Exactly solvable pieces for the spin-1/2 Heisenberg model on a bond-depleted triangular lattice, J = (1/2, 1, 1/3, 1)

Spins 1/2 sit on an infinite triangular lattice with 2/9 of its bonds removed. Its 2D cell has nine sites (A, B1 to B6, C1, C2), and C2(1,0) is C2 shifted by (1,0) cells. Each cell's 21 bonds form four symmetry classes:
class 1, J₁ = 1/2: B1–C2(1,0), B2–C1, B3–C2(0,1), B4–C1(0,−1), B5–C1(−1,0), B6–C2 (making three-arm stars)
class 2, J₂ = 1: B1–B5(1,−1), B2–B6(1,0), B3–B4(0,1) (making dimers)
class 3, J₃ = 1/3: A–B1, A–B2, A–B3, A–B4, A–B5, A–B6 (making six-arm stars)
class 4, J₄ = 1: B1–B2, B1–B4, B2–B3, B3–B5, B4–B6, B5–B6 (making hexagons)
H = Σ J Sᵢ·Sⱼ counts each bond once, with ħ = 1. Bound the ground-state energy per site, e.

Decimal bounds are rounded outwards (lower ones down, upper ones up). Gaps and percentages come from the printed numbers.

Let cₖ be the mean of ⟨S·S⟩ over class k. The classes have 2/3, 1/3, 2/3 and 2/3 bonds per site, so e = (1/3)c₁ + (1/3)c₂ + (2/9)c₃ + (2/3)c₄. An operator inequality on a small piece, averaged over its symmetry copies, constrains c₁, c₂, c₃ and c₄ in any state. Minimizing e under such constraints gives a lower bound. A piece's sites are numbered as listed, and a sum of spins shares its letter with its quantum number.

Single bonds allow −3/4 ≤ c₁, c₂, c₃, c₄ ≤ 1/4, so e ≥ −7/6, with the optimum c = (−3/4, −3/4, −3/4, −3/4).

Stars.
(a) On the four-arm star {B1, B2, B4, C2(1,0), B5(1,−1)}, K = S₂+S₃+S₄+S₅ and T = S₁+K give S₁·K = (1/2)T(T+1) − (1/2)K(K+1) − 3/8, with minimum −3/2 at (K, T) = (2, 3/2) (next −1 at (1, 1/2), then 0 at (0, 1/2)). Its bonds 1–4 (class 1), 1–5 (class 2) and 1–2, 1–3 (class 4) give c₁ + c₂ + 2c₄ ≥ −3/2, which the last optimum's −3 violates.
(b) On the five-arm star {B1, A, B2, B4, C2(1,0), B5(1,−1)}, K = S₂+…+S₆ and T = S₁+K give S₁·K = (1/2)T(T+1) − (1/2)K(K+1) − 3/8, with minimum −7/4 at (K, T) = (5/2, 2) (next −5/4 at (3/2, 1), then −3/4 at (1/2, 0)). Its bonds 1–5 (class 1), 1–6 (class 2), 1–2 (class 3) and 1–3, 1–4 (class 4) give c₁ + c₂ + c₃ + 2c₄ ≥ −7/4, which the last optimum's −15/4 violates.
By (a) and (b), e = (1/9)(c₁ + c₂ + 2c₄) + (2/9)(c₁ + c₂ + c₃ + 2c₄) ≥ −1/6 − 7/18 = −5/9, now at c = (−1/4, −3/4, −1/4, −1/4).

Simplices.
(c) On the triangle {A, B1, B2}, T = S₁+S₂+S₃ gives S₁·S₂ + S₁·S₃ + S₂·S₃ = (1/2)T(T+1) − 9/8, with minimum −3/4 at T = 1/2 (next 3/4 at 3/2). Its bonds 1–2, 1–3 (class 3) and 2–3 (class 4) give 2c₃ + c₄ ≥ −3/4, which the last optimum's −3/4 just meets.
They gain nothing, as c = (−1/4, −3/4, −1/4, −1/4) still satisfies the one inequality kept for these pieces.

Complete multipartite pieces.
(d) On the square {A, B1, B2, B4} (opposite corners first), K = S₁+S₂, L = S₃+S₄ and T = K+L give K·L = (1/2)T(T+1) − (1/2)L(L+1) − (1/2)K(K+1), with minimum −2 at (K, L, T) = (1, 1, 0) (next −1 at (1, 1, 1)). Its bonds 1–3, 1–4 (class 3) and 2–3, 2–4 (class 4) give 2c₃ + 2c₄ ≥ −2, which the last optimum's −1 satisfies.
They gain nothing, as c = (−1/4, −3/4, −1/4, −1/4) still satisfies both inequalities kept for these pieces. The other is 2c₁ + c₂ + c₄ ≥ −2, from equal weights on the square {B1, B6(1,0), B2, C2(1,0)} (opposite corners first).

Pieces with weighted inner bonds.
(e) On the 6-site piece {B1, C2(1,0), B5(1,−1), A, B2, B4}, K = S₅+S₆, L = S₄+K, M = S₂+S₃+L and T = S₁+M give 3S₁·M + S₄·K = (3/2)T(T+1) − (3/2)M(M+1) + (1/2)L(L+1) − (1/2)K(K+1) − 3/2, with minimum −19/4 at (K, L, M, T) = (1, 1/2, 3/2, 1) and (1, 3/2, 5/2, 2) (next −15/4 at (0, 1/2, 3/2, 1)). Its bonds 1–2 (class 1), 1–3 (class 2), 1–4, 4–5, 4–6 (class 3) and 1–5, 1–6 (class 4), counted with their weights, give 3c₁ + 3c₂ + 5c₃ + 6c₄ ≥ −19/4, which the last optimum's −23/4 violates.
By (a) and (e), e = (1/5)(c₁ + c₂ + 2c₄) + (2/45)(3c₁ + 3c₂ + 5c₃ + 6c₄) ≥ −3/10 − 19/90 = −23/45, now at c = (−1/4, −1/4, −1/20, −1/2).

Trial states give upper bounds.
Point the spins in a plane, with A at 0°, B1 at 90°, B2 at 265°, B3 at 90°, B4 at 265°, B5 at 265°, B6 at 90°, C1 at 85°, C2 at 270° in every cell. Then c₁ = (1/4)cos 180°, c₂ = (1/4)cos 175°, c₃ = (1/8)cos 90° + (1/8)cos 95° and c₄ = (1/4)cos 175°, so e ≤ −0.3348.
Put B2, B4, B5 and C2 down and A, B1, B3, B6 and C1 up in every cell. Then 6 of 6, 3 of 3, 3 of 6 and 6 of 6 bonds are antiparallel, so c = (−1/4, −1/4, 0, −1/4) and e ≤ −1/3 < −0.3333.
On each antiparallel bond of class 1, 2 or 4, with i up and j down, now apply exp(−2iθ SˣᵢSʸⱼ), and write s = sin θ, u = cos θ. These gates commute, and a partner of spin S shortens a site's mean spin by u^(2S). Summing 2S over a site's partners gives m = 0 (A), 4 (B1, B2, B3, B4, B5, B6) and 3 (C1, C2). With g = uᵐ⁻¹, a gated bond's ⟨S·S⟩ is multiplied by gᵢgⱼ + s(gᵢ + gⱼ), and any other's by u^(2S) for each partner that its ends don't share:
  c₁ = −(1/4)u⁵ − (1/4)su² − (1/4)su³
  c₂ = −(1/4)u⁶ − (1/2)su³
  c₃ = 0
  c₄ = −(1/4)u⁶ − (1/2)su³
At s = 0.28, c ≈ (−0.33029, −0.31955, 0, −0.31955) and e ≤ −0.4296.

Each row keeps the pieces above it, except in the last column. Gaps run from the exact fractions above to the −0.4296 of the gated state, relative to its magnitude.
pieces added | inequalities kept for these pieces (the strongest for each left side) | e ≥ | gap | e ≥ from these and single bonds
single bonds | 8 | −1.1667 | 172% | −1.1667
stars | 21 | −0.5556 | 29% | −0.5556
simplices | 1 | −0.5556 | 29% | −1.0000
complete multipartite pieces | 2 | −0.5556 | 29% | −0.8889
pieces with weighted inner bonds | 32 | −0.5112 | 19% | −0.5712
The last column also rests on:
  −4c₃ + c₄ ≥ −3/4, from weights 1 (2–3) and −2 (1–2, 1–3) on the triangle {A, B1, B2}
  2c₁ + 2c₂ + 3c₃ + 2c₄ ≥ −11/4, from weights 2 (1–2, 1–3, 1–4, 1–5) and 1 (4–5) on the 5-site piece {B1, C2(1,0), B5(1,−1), A, B2}
  for simplices, e = (1/3)c₁ + (1/3)c₂ + (5/9)c₄ + (1/9)(2c₃ + c₄) ≥ −1/4 − 1/4 − 5/12 − 1/12 = −1
  for complete multipartite pieces, e = (1/6)c₂ + (5/18)c₄ + (1/9)(2c₃ + 2c₄) + (1/6)(2c₁ + c₂ + c₄) ≥ −1/8 − 5/24 − 2/9 − 1/3 = −8/9
  for pieces with weighted inner bonds, e = (2/25)(−4c₃ + c₄) + (1/25)(2c₁ + 2c₂ + 3c₃ + 2c₄) + (19/225)(3c₁ + 3c₂ + 5c₃ + 6c₄) ≥ −3/50 − 11/100 − 361/900 = −257/450
Of the inequalities kept in all rows together, 48 aren't printed above, as no bound in the table needs them.

So −0.5112 ≤ e ≤ −0.4296. The gated state leaves slack 0.2111 in (a) and 0.8832 in (e). Multiplied by 1/5 and 2/45, that is 52% and 48% of the gap of 0.0816. With e ≤ −0.4296, single bonds and the lettered inequalities force c₃ ≥ −0.295; c₄ ≤ 0.204.

Varying J₄ alone also uses:
  c₁ + c₂ ≥ −1, from equal weights on the two-arm star {B1, C2(1,0), B5(1,−1)}
  c₁ + 2c₄ ≥ −5/4, from equal weights on the three-arm star {B1, B2, B4, C2(1,0)}
  c₂ + 2c₄ ≥ −5/4, from equal weights on the three-arm star {B1, B2, B4, B5(1,−1)}
  c₁ + c₂ + c₃ ≥ −5/4, from equal weights on the three-arm star {B1, A, C2(1,0), B5(1,−1)}
  5c₃ + 6c₄ ≥ −13/4, from weights 3 (1–2, 1–3, 1–4) and 1 (2–3, 2–4) on the braced square {B1, A, B2, B4}
  2c₁ + 2c₂ + 3c₃ + 2c₄ ≥ −11/4, as above
The bound is then a broken line:
J₄ | optimal c | e ≥
0 to 2/9 | (−1/4, −3/4, −1/4, 0) | −7/18
2/9 to 2/5 | (−1/4, −3/4, −1/8, −3/16) | −13/36 − (1/8)J₄
2/5 to 1 | (−1/4, −3/4, −1/20, −1/4) | −31/90 − (1/6)J₄
1 to 2 | (−1/4, −1/4, −1/20, −1/2) | −8/45 − (1/3)J₄